Blume–Capel model on the simple cubic lattice, with J₁, J₂, J₃, J₄, J₅ and D

The infinite simple cubic lattice consists of the integer points (x, y, z), with metric R² = x² + y² + z². Each site has a spin S = 0 or ±1, and H = Σ J SᵢSⱼ + Σ D Sᵢ², counting each pair once, with couplings labelled by symmetry class.

class | R² | example | pairs per site
1 | 1 | (0,0,0) to (1,0,0) | 3
2 | 2 | (0,0,0) to (1,1,0) | 6
3 | 3 | (0,0,0) to (1,1,1) | 4
4 | 4 | (0,0,0) to (2,0,0) | 3
5 | 5 | (0,0,0) to (2,1,0) | 12

Bound the ground-state energy per site, E₀, for (J₁, J₂, J₃, J₄, J₅, D) = (−6, −1, 1, 1, −1, 7), (3, 1, 1, 1, 1, 3), (4, 2, 3, −2, −1, 17), (3, −2, 1, 2, −1, 4), (3, 2, −1, 1, 1, 6) and (3, 1, −1, −1, −1, 11).

With spatial averages Q = ⟨S²⟩ and C = ⟨SᵢSⱼ⟩, the energy per site is E = 3J₁C₁ + 6J₂C₂ + 4J₃C₃ + 3J₄C₄ + 12J₅C₅ + DQ. An inequality that holds in every state of a small cluster can be averaged over all the cluster's symmetry images. That makes it a linear constraint on these moments in any configuration, periodic or not. Below, a, b, c, … are the values on a cluster's sites, in order, and brackets give the classes of their pairs. Each step adds a constraint that the last optimum violates, and minimizes E again. The steps were picked from a wider search, with the final certificate known.

For (−6, −1, 1, 1, −1, 7), E = 7Q − 18C₁ − 6C₂ + 4C₃ + 3C₄ − 12C₅. Term by term, E ≥ −43 at the moments (Q, C₁, C₂, C₃, C₄, C₅) = (0, 1, 1, −1, −1, 1).
On the pair a (0,0,0), b (2,1,0) [in class 5], the integer N = a−b has ⟨N⟩ = 0 and ⟨N²⟩ = 2Q − 2C₅, so N(N−1) ≥ 0 gives L₁ = Q − C₅ ≥ 0. It was −1 at the last optimum; now linear programming gives E ≥ −36 at (1, 1, 1, −1, −1, 1).
On the right triangle a (0,0,0), b (1,1,0), c (0,0,1) [ac in class 1; ab in 2; bc in 3], (2a−b−c)(2a−b−c−1) ≥ 0 gives L₂ = 3Q − 2C₁ − 2C₂ + C₃ ≥ 0. It was −2; now E ≥ −30 at (1, 1, 0, −1, −1, 1).
On (0,0,0), (2,0,0), (1,2,0) [ab in 4; ac, bc in 5], (a+b−2c)(a+b−2c−1) ≥ 0 gives L₃ = 3Q + C₄ − 4C₅ ≥ 0. It was −2; now E ≥ −24 at (1, 1, 0, −1, −1, 1/2).
On (0,0,0), (1,0,0), (0,1,0) [ab, ac in 1; bc in 2], (2a−b−c)(2a−b−c−1) ≥ 0 gives L₄ = 3Q − 4C₁ + C₂ ≥ 0. It was −1; now E ≥ −22 at (1, 1, 1, 1, −1, 1/2).
The certificate is E + 22 = 4L₂ + 3L₃ + 2L₄ + 20(1 − Q) + 2(1 − C₁), in which no term is negative. From above, a search of periodic cells suggests S = +1 everywhere. Per cell SᵢSⱼ sums to 3 over 3, 6 over 6, 4 over 4, 3 over 3 and 12 over 12 pairs, and the moments are (1, 1, 1, 1, 1, 1), so E₀ = −22.
Relative to the ordering energy (a uniformly random configuration’s energy minus this one’s), 14/3 + 22 = 80/3, the gap went 79%, 53%, 30%, 7.5%, 0, and dropping one constraint reopens it to 30% (L₂), 23% (L₃) or 7.5% (L₄).

For (3, 1, 1, 1, 1, 3), E = 3Q + 9C₁ + 6C₂ + 4C₃ + 3C₄ + 12C₅. With L₁ to L₄, E ≥ −34 at (0, −1, −1, −1, −1, −1).
On (0,0,0), (2,0,0) [in class 4], a² + b² + 2ab ≥ 0 in all 3² states, so L₅ = Q + C₄ ≥ 0. It was −1; now E ≥ −31 at (0, −1, −1, −1, 0, −1).
On the sites of L₄, ab + ac + bc ≥ −1 in all 3³ states, so L₆ = 1 + 2C₁ + C₂ ≥ 0. It was −2; now E ≥ −22 at (1/3, 0, −1, −1, −1/3, −1).
On the sites of L₃, ab + ac + bc ≥ −1 in all 3³ states, so L₇ = 1 + C₄ + 2C₅ ≥ 0. It was −4/3; now E ≥ −37/2 at (0, −1/6, −2/3, −1, 1, −1).
On the sites of L₅, (a−b)(a−b−1) ≥ 0 gives L₈ = Q − C₄ ≥ 0. It was −1; now E ≥ −16 at (1/3, 0, −1, −1, 1/3, −2/3).
On (0,0,0), (2,1,0), (1,0,1) [ac in 2; bc in 3; ab in 5], ab + ac + bc ≥ −1 in all 3³ states, so L₉ = 1 + C₂ + C₃ + C₅ ≥ 0. It was −5/3; now E ≥ −68/5 at (1/5, −4/5, 3/5, −1, 1/5, −3/5).
On (0,0,0), (1,1,0) [in class 2], (b−a)(b−a−1) ≥ 0 gives L₁₀ = Q − C₂ ≥ 0. It was −2/5; now E ≥ −13 at (1, −1, 1, −1, 1, −1).
The certificate is E + 13 = (9/2)L₆ + (9/2)L₇ + (3/2)L₈ + 3L₉ + (3/2)L₁₀ + (1 + C₃). Take S = −1 where x + y + z ≡ 0 mod 2; otherwise S = +1 (2-site cell). Per cell SᵢSⱼ sums to −6 over 6, 12 over 12, −8 over 8, 6 over 6 and −24 over 24 pairs, which matches the optimum, so E₀ = −13.
Relative to the ordering energy, 2 + 13 = 15, the gap went 140%, 120%, 60%, 37%, 20%, 4.0%, 0, and dropping one constraint reopens it to 40% (L₆), 40% (L₇), 3.3% (L₈), 20% (L₉) or 4.0% (L₁₀). For general couplings the multipliers are 3J₁/2 on L₆, (3J₁ − 12J₂ − 6J₄ + 24J₅ − 2D)/2 on L₇, (3J₁ − 12J₂ − 12J₄ + 24J₅ − 2D)/2 on L₈, 12J₂ + 6J₄ + 2D − 3J₁ − 12J₅ on L₉, (12J₂ + 12J₄ + 4D − 3J₁ − 24J₅)/2 on L₁₀ and 3J₁ − 12J₂ + 4J₃ − 6J₄ + 12J₅ − 2D on (1 + C₃). Varying J₂ alone, the proof holds for 3/4 ≤ J₂ ≤ 13/12.

For (4, 2, 3, −2, −1, 17), E = 17Q + 12C₁ + 12C₂ + 12C₃ − 6C₄ − 12C₅. With L₁ to L₁₀, E ≥ −25 at (1, 0, −1, −1, 1, 1).
On (0,0,0), (2,1,0), (1,2,0) [bc in 2; ab, ac in 5], (b+c−2a)(b+c−2a−1) ≥ 0 gives L₁₁ = 3Q + C₂ − 4C₅ ≥ 0. It was −2; now E ≥ −18 at (0, −1/2, 0, −1, 0, 0).
On (0,0,0), (1,1,1) [in class 3], a² + b² + 2ab ≥ 0 in all 3² states, so L₁₂ = Q + C₃ ≥ 0. It was −1; now E ≥ −89/5 at (1, −1/5, −3/5, −1, 1, 3/5).
On (0,0,0), (2,0,0), (0,1,0) [ac in 1; ab in 4; bc in 5], (a−2b+c)(a−2b+c−1) ≥ 0 gives L₁₃ = 3Q + C₁ − 2C₄ − 2C₅ ≥ 0. It was −2/5; now E ≥ −83/5 at (1, −1/5, −3/5, −1, 4/5, 3/5).
On the sites of L₂, b² + c² + ab + ac + 2bc ≥ 0 in all 3³ states, so L₁₄ = 2Q + C₁ + C₂ + 2C₃ ≥ 0. It was −4/5; now E ≥ −13 at (1, 0, −1, −1/2, 1, 1/2).
On the sites of L₁₁, −ab − ac + bc ≥ −1 in all 3³ states, so L₁₅ = 1 + C₂ − 2C₅ ≥ 0. It was −1; now E ≥ −9 at (1, −1/3, −1/3, −2/3, 1, 1/3).
On the rectangle a (0,0,0), b (2,0,0), c (0,1,0), d (2,1,0) [ac, bd in 1; ab, cd in 4; ad, bc in 5], N = a−b+c−d has ⟨N⟩ = 0 and ⟨N²⟩ = 4Q + 4C₁ − 4C₄ − 4C₅, so N(N−1) ≥ 0 gives L₁₆ = Q + C₁ − C₄ − C₅ ≥ 0. It was −2/3; now E ≥ −13/2 at (1/2, 0, −1, 0, 1/2, 0).
On (1,0,0), (0,1,0), (0,0,1) [all pairs in class 2], ab + ac + bc ≥ −1 in all 3³ states, so L₁₇ = 1 + 3C₂ ≥ 0. It was −2; now E ≥ −5 at (1, −1/3, −1/3, −2/3, 1/3, 1/3).
The certificate is E + 5 = 6L₁₄ + 3L₁₅ + 6L₁₆ + L₁₇ + (1 − Q). Take S = −1 where z ≡ 0 mod 2; otherwise S = +1 (2-site cell). Per cell SᵢSⱼ sums to 2 over 6, −4 over 12, −8 over 8, 6 over 6 and 8 over 24 pairs, and the moments are (1, 1/3, −1/3, −1, 1, 1/3), so E₀ = −5.
Relative to the ordering energy, 34/3 + 5 = 49/3, the gap went 122%, 80%, 78%, 71%, 49%, 24%, 9.2%, 0, and dropping one constraint reopens it to 24% (L₁₄), 12% (L₁₅), 24% (L₁₆) or 9.2% (L₁₇). The simpler choice of S = 0 everywhere has moments (0, 0, 0, 0, 0, 0), so the certificate's nonzero terms are L₁₅ = 1, L₁₇ = 1 and 1 − Q = 1, and it lies 3·1 + 1 + 1 = 5 above the lower bound.

For (3, −2, 1, 2, −1, 4), E = 4Q + 9C₁ − 12C₂ + 4C₃ + 6C₄ − 12C₅. With L₁ to L₁₇, E ≥ −33 at (1, −1, 1, −1, −1, 1/2).
On (0,0,0), (2,0,0), (1,1,0) [ac, bc in 2; ab in 4], (2c−a−b)(2c−a−b−1) ≥ 0 gives L₁₈ = 3Q − 4C₂ + C₄ ≥ 0. It was −2; now E ≥ −25 at (1, −9/11, 7/11, −10/11, −5/11, 7/11).
On (0,0,0), (1,0,0), (2,1,0) [ab in 1; bc in 2; ac in 5], ab − ac − bc ≥ −1 in all 3³ states, so L₁₉ = 1 + C₁ − C₂ − C₅ ≥ 0. It was −12/11; now E ≥ −18 at (1, 0, 1/2, −1, −1, 1/2).
On a (0,−1,0), b (1,0,0), c (2,0,0), d (0,1,0) [bc in 1; ab, bd in 2; ad in 4; ac, cd in 5], N = b+c−a−d has ⟨N⟩ = 0 and ⟨N²⟩ = 4Q + 2C₁ − 4C₂ + 2C₄ − 4C₅, so N(N−1) ≥ 0 gives L₂₀ = 2Q + C₁ − 2C₂ + C₄ − 2C₅ ≥ 0. It was −1; now E ≥ −69/5 at (1, −3/5, 3/5, −1, −3/5, −1/5).
On (0,0,0), (1,0,0), (2,0,0) [ab, bc in 1; ac in 4], ab + ac + bc ≥ −1 in all 3³ states, so L₂₁ = 1 + 2C₁ + C₄ ≥ 0. It was −4/5; now E ≥ −13 at (1, −1/3, 2/3, −1, −1/3, 0).
On a (1,0,−1), b (0,−1,0), c (2,0,0), d (0,1,0), e (1,0,1), add these lines, whose means follow the arrows:
  −(ac + ce) → −2C₂
  ab + ad + be + de → 4C₃
  ae + bd → 2C₄
  −(bc + cd) → −2C₅
Over 3⁵ states the least sum is −2, so L₂₂ = 1 − C₂ + 2C₃ + C₄ − C₅ ≥ 0. It was −2; now E ≥ −9 at (1, −1/3, 2/3, 0, −1/3, 0).
The certificate is E + 9 = 4L₁₉ + 3L₂₀ + L₂₁ + 2L₂₂ + 2(1 − Q). Take S = −1 where x + y − z ≡ 0 mod 3; otherwise S = +1 (3-site cell). Per cell SᵢSⱼ sums to −3 over 9, 6 over 18, 0 over 12, −3 over 9 and 12 over 36 pairs, and the moments are (1, −1/3, 1/3, 0, −1/3, 1/3), so E₀ = −9.
Relative to the ordering energy, 8/3 + 9 = 35/3, the gap went 206%, 137%, 77%, 41%, 34%, 0, and dropping one constraint reopens it to 17% (L₁₉), 26% (L₂₀), 9.8% (L₂₁) or 34% (L₂₂). The simpler choice of S = −1 where x + y + z ≡ 0 mod 2; otherwise S = +1 (2-site cell) has moments (1, −1, 1, −1, 1, −1), so the certificate's nonzero term is L₂₀ = 2, and it lies 3·2 = 6 above the lower bound.

For (3, 2, −1, 1, 1, 6), E = 6Q + 9C₁ + 12C₂ − 4C₃ + 3C₄ + 12C₅. With L₁ to L₂₂, E ≥ −17 at (0, −1/3, −1/3, 1, 0, −1/2).
On the sites of L₁₂, (b−a)(b−a−1) ≥ 0 gives L₂₃ = Q − C₃ ≥ 0. It was −1; now E ≥ −14 at (1, −1/3, −1/3, 1, 1, −1).
On the tetrahedron a (0,0,0), b (2,1,0), c (2,0,1), d (0,1,1), add:
  a² + b² + c² + d² → 4Q
  2(ad + bc) → 4C₂
  2(ab + ac + bd + cd) → 8C₅
Over 3⁴ states the least sum is 0, so L₂₄ = Q + C₂ + 2C₅ ≥ 0. It was −4/3; now E ≥ −10 at (1, −1/3, −1/3, 1, −1/3, −1/3).
On (0,0,0), (2,0,0), (1,1,1) [ac, bc in 3; ab in 4], (2c−a−b)(2c−a−b−1) ≥ 0 gives L₂₅ = 3Q − 4C₃ + C₄ ≥ 0. It was −4/3; now E ≥ −26/3 at (1, −1/3, −1/3, 2/3, −1/3, −1/3).
On the tetrahedron a (−1,0,0), b (1,0,0), c (0,−1,1), d (0,1,1) [ac, ad, bc, bd in 3; ab, cd in 4], N = c+d−a−b has ⟨N⟩ = 0 and ⟨N²⟩ = 4Q − 8C₃ + 4C₄, so N(N−1) ≥ 0 gives L₂₆ = Q − 2C₃ + C₄ ≥ 0. It was −2/3; now E ≥ −22/3 at (1, −1/3, −1/3, 1/3, −1/3, −1/3).
On a (0,0,0), b (1,0,0), c (0,1,0), d (1,1,0), e (0,0,1), add:
  ab + ac + ae + bd + cd → 5C₁
  ad + bc + be + ce → 4C₂
  de → C₃
Over 3⁵ states the least sum is −2, so L₂₇ = 2 + 5C₁ + 4C₂ + C₃ ≥ 0. It was −2/3; now E ≥ −13/2 at (1, −1/2, 0, 1/2, 0, −1/2).
On the sites of L₂₂, add:
  −(ac + ce) → −2C₂
  −(ab + ad + be + de) → −4C₃
  ae + bd → 2C₄
  bc + cd → 2C₅
Over 3⁵ states the least sum is −2, so L₂₈ = 1 − C₂ − 2C₃ + C₄ + C₅ ≥ 0. It was −1/2; now E ≥ −92/15 at (1, −1/5, −1/3, 1/3, −1/3, −1/3).
On a (0,0,0), b (1,0,0), c (0,1,0), d (0,0,1), e (1,1,1), add:
  ab + ac + ad → 3C₁
  bc + bd + be + cd + ce + de → 6C₂
  ae → C₃
Over 3⁵ states the least sum is −2, so L₂₉ = 2 + 3C₁ + 6C₂ + C₃ ≥ 0. It was −4/15; now E ≥ −6 at (47/51, −13/51, −13/51, 5/17, −1/3, −1/3).
The certificate is E + 6 = 5L₂₄ + L₂₆ + (3/2)L₂₇ + 2L₂₈ + (1/2)L₂₉. Take S = −1 where y + z ≡ 0 mod 2; otherwise S = +1 (2-site cell). Per cell SᵢSⱼ sums to −2 over 6, −4 over 12, 8 over 8, 6 over 6 and −8 over 24 pairs, and the moments are (1, −1/3, −1/3, 1, 1, −1/3), so E₀ = −6.
Relative to the ordering energy, 4 + 6 = 10, the gap went 110%, 80%, 40%, 27%, 13%, 5.0%, 1.3%, 0, and dropping one constraint reopens it to 64% (L₂₄), 5.3% (L₂₆), 6.7% (L₂₇), 5.0% (L₂₈) or 1.3% (L₂₉). The simpler choice of S = 0 everywhere has moments (0, 0, 0, 0, 0, 0), so the certificate's nonzero terms are L₂₇ = 2, L₂₈ = 1 and L₂₉ = 2, and it lies (3/2)·2 + 2·1 + (1/2)·2 = 6 above the lower bound.

For (3, 1, −1, −1, −1, 11), E = 11Q + 9C₁ + 6C₂ − 4C₃ − 3C₄ − 12C₅. With L₁ to L₂₉, E ≥ −323/115 at (67/115, −29/115, −29/115, 31/115, −1/23, 43/115).
On the square a (0,0,0), b (1,0,0), c (0,1,0), d (1,1,0), add:
  a² + b² + c² + d² → 4Q
  2(ab + ac + bd + cd) → 8C₁
  2(ad + bc) → 4C₂
Over 3⁴ states the least sum is 0, so L₃₀ = Q + 2C₁ + C₂ ≥ 0. It was −4/23; now E ≥ −23/9 at (5/9, −1/9, −1/3, 1/3, 1/9, 1/3).
On a (0,0,−1), b (0,−1,0), c (−1,0,0), d (1,1,0), e (1,0,1), f (0,1,1) [ab, ac, bc, de, df, ef in 2; ad, be, cf in 3; ae, af, bd, bf, cd, ce in 5], N = a+b+c−d−e−f has ⟨N⟩ = 0 and ⟨N²⟩ = 6Q + 12C₂ − 6C₃ − 12C₅, so N(N−1) ≥ 0 gives L₃₁ = Q + 2C₂ − C₃ − 2C₅ ≥ 0. It was −10/9; now E ≥ −7/19 at (15/19, −9/19, 3/19, 7/19, −1/19, 7/19).
On the rectangle a (0,0,0), b (1,1,0), c (0,0,1), d (1,1,1) [ac, bd in 1; ab, cd in 2; ad, bc in 3], N = b+d−a−c has ⟨N⟩ = 0 and ⟨N²⟩ = 4Q + 4C₁ − 4C₂ − 4C₃, so N(N−1) ≥ 0 gives L₃₂ = Q + C₁ − C₂ − C₃ ≥ 0. It was −4/19; now E ≥ −9/41 at (33/41, −19/41, 5/41, 9/41, −3/41, 17/41).
On a (−1,0,0), b (0,0,0), c (1,0,0), d (0,2,0) [ab, bc in 1; ac, bd in 4; ad, cd in 5], a² + b² + c² + 2ab + 2ac − ad + 2bc − bd − cd ≥ 0 in all 3⁴ states, so L₃₃ = 3Q + 4C₁ + C₄ − 2C₅ ≥ 0. It was −14/41; now E ≥ 0 at (0, 0, 0, 0, 0, 0).
The certificate is E = (27/7)L₁₆ + (3/14)L₂₀ + (11/14)L₃₀ + (45/14)L₃₁ + (11/14)L₃₂ + (9/14)L₃₃. Take S = 0 everywhere. Per cell SᵢSⱼ sums to 0 over 3, 0 over 6, 0 over 4, 0 over 3 and 0 over 12 pairs, which matches the optimum, so E₀ = 0.
Relative to the ordering energy, 22/3, the gap went 38%, 35%, 5.0%, 3.0%, 0, and dropping one constraint reopens it to 29% (L₁₆), 2.2% (L₃₀), 35% (L₃₁), 1.2% (L₃₂) or 3.0% (L₃₃). Dropping just L₂₀ costs nothing. As C₅ = −(2/7)L₁₆ + (13/14)L₂₀ + (29/14)L₃₀ − (1/14)L₃₁ + (1/14)L₃₂ − (17/14)L₃₃, any configuration within ε of E₀ has −(17/9)ε ≤ C₅ ≤ (13/3)ε.

The searches whose results were kept took 1 s.